An exciton in a polarizable monolayer in a magnetic field

The Rytova–Keldysh attraction with screening length r₀ = 25 is v = ∫₀^∞ e^(−t) dt/√(r² + 625t²). In excitonic units the relative motion in the continuum plane has H = −½∇² + V, with V = −v + 0.0000125r² for equal masses and zero pseudomomentum in a field B = 0.01. Enclose E, the lowest level with angular momentum m = 0.

Bounds are rounded outwards (lower ones down, upper ones up), and coefficients so as to lower each tangent and raise the parabola. Gaps and percentages come from the printed numbers.

Near 0, v ≈ 0.04 ln(28.07/r) + 0.0016r, and far out v ≈ 1/r − 625/r³. Since V ≥ −1/r, the Coulomb level with no nodes, n = 1/2, gives E ≥ −1²/(2·0.5²) = −2. V is convex in 1/r, so it lies above its tangent at r = 2.6, −0.0623 − 0.09528/r. Hence E ≥ −0.0623 − 0.09528²/(2·0.5²) ≥ −0.0805. V is concave in r², so it lies below the parabola −0.0893 + 0.0005644r² that touches at r = 5.5. Its frequency is ω = √0.0011288, so E ≤ −0.0893 + ω ≤ −0.0557.

The positive function ψ = (r + 4)^(1.16) exp(−0.328r) has
  Hψ/ψ = V − 0.053792 + 0.019/r + 0.52548/(r + 4) − 0.0928/(r + 4)².
Interval arithmetic shows that this exceeds −0.0685 everywhere, so by Barta's theorem E does too.
Some values, each from the unrounded v:
r | r·v | V | tangent | parabola | Hψ/ψ
0.1 | 0.0226 | −0.226 | −1.02 | −0.0893 | 0.0332
0.5 | 0.0809 | −0.162 | −0.253 | −0.0892 | −0.0655
1 | 0.135 | −0.135 | −0.158 | −0.0887 | −0.0683
2 | 0.217 | −0.109 | −0.110 | −0.0870 | −0.0679
4 | 0.334 | −0.0834 | −0.0861 | −0.0803 | −0.0682
5 | 0.379 | −0.0756 | −0.0814 | −0.0752 | −0.0683
7 | 0.454 | −0.0642 | −0.0759 | −0.0616 | −0.0683
10 | 0.538 | −0.0525 | −0.0718 | −0.0329 | −0.0674
20 | 0.705 | −0.0302 | −0.0671 | 0.136 | −0.0613

Temple's E ≥ ⟨H⟩ − variance/(ρ − ⟨H⟩) needs a floor ρ under all but one level of m = 0. The tangent at r = 8.2, with n = 3/2, gives −0.02629 − 0.268²/(2·1.5²) ≥ −0.04226. That is used as ρ. The trial φ = (1 + 0.33r)exp(−0.33r) has Hφ = (0.1089 − 0.0179685r)exp(−0.33r) + Vφ, so ⟨H⟩ ≈ 0.0181500 − 0.0861962 + 0.0003826 = −0.0676636, the first term being kinetic, with variance 1.12e-5. Subtracting 1.12e-5/0.0254 gives E ≥ −0.06811.

Lehmann's and Ritz's bounds from (1 + αr)exp(−αr), with a geometric sequence of α chosen afresh in each row. The moments (uncertified) are Ritz's, and the variance is that of the mixture with the highest Temple bound. Gaps are relative to the last ⟨v⟩.
functions | first α | ratio | ⟨r⟩ | ⟨v⟩ | variance | lower | upper | gap/⟨v⟩ | seconds, given the α
1 | 0.33 | – | 4.71 | 0.0862 | 1.1e-5 | −0.06811 | −0.06766 | 0.0053 | 0.04
2 | 0.33 | 3 | 4.72 | 0.0862 | 6.5e-6 | −0.06791 | −0.06766 | 0.0029 | 0.02
3 | 0.33 | 2 | 4.78 | 0.0857 | 1.2e-6 | −0.067727 | −0.067679 | 5.6e-4 | 0.03
5 | 0.4 | 1.3 | 4.77 | 0.0857 | 1.0e-6 | −0.067715 | −0.067678 | 4.3e-4 | 0.05
8 | 0.08 | 2 | 4.79 | 0.0856 | 8.7e-8 | −0.0676848 | −0.0676816 | 3.7e-5 | 0.06
12 | 0.1 | 1.5 | 4.79 | 0.0857 | 1.8e-8 | −0.06768264 | −0.06768191 | 8.5e-6 | 0.08
17 | 0.1 | 1.5 | 4.79 | 0.0857 | 2.1e-9 | −0.067681992 | −0.067681918 | 8.6e-7 | 0.1

So −0.067681992 ≤ E ≤ −0.067681918. Half of the variance comes from r < 0.22 with one function, and from r < 13 with 17. Relative to ⟨v⟩, the earlier lower bounds fall short of the best upper one by 2250% (Coulomb), 15% (tangent) and 0.95% (Barta).

Varying B:
B | tangent | parabola | lower | upper
0.0035 | −0.0806 | −0.056 | −0.068032 | −0.068031
0.007 | −0.0805 | −0.0558 | −0.067885 | −0.067883
0.01 | −0.0805 | −0.0557 | −0.067682 | −0.067681
0.014 | −0.0804 | −0.0553 | −0.067312 | −0.067310
0.028 | −0.0799 | −0.0534 | −0.065217 | −0.065214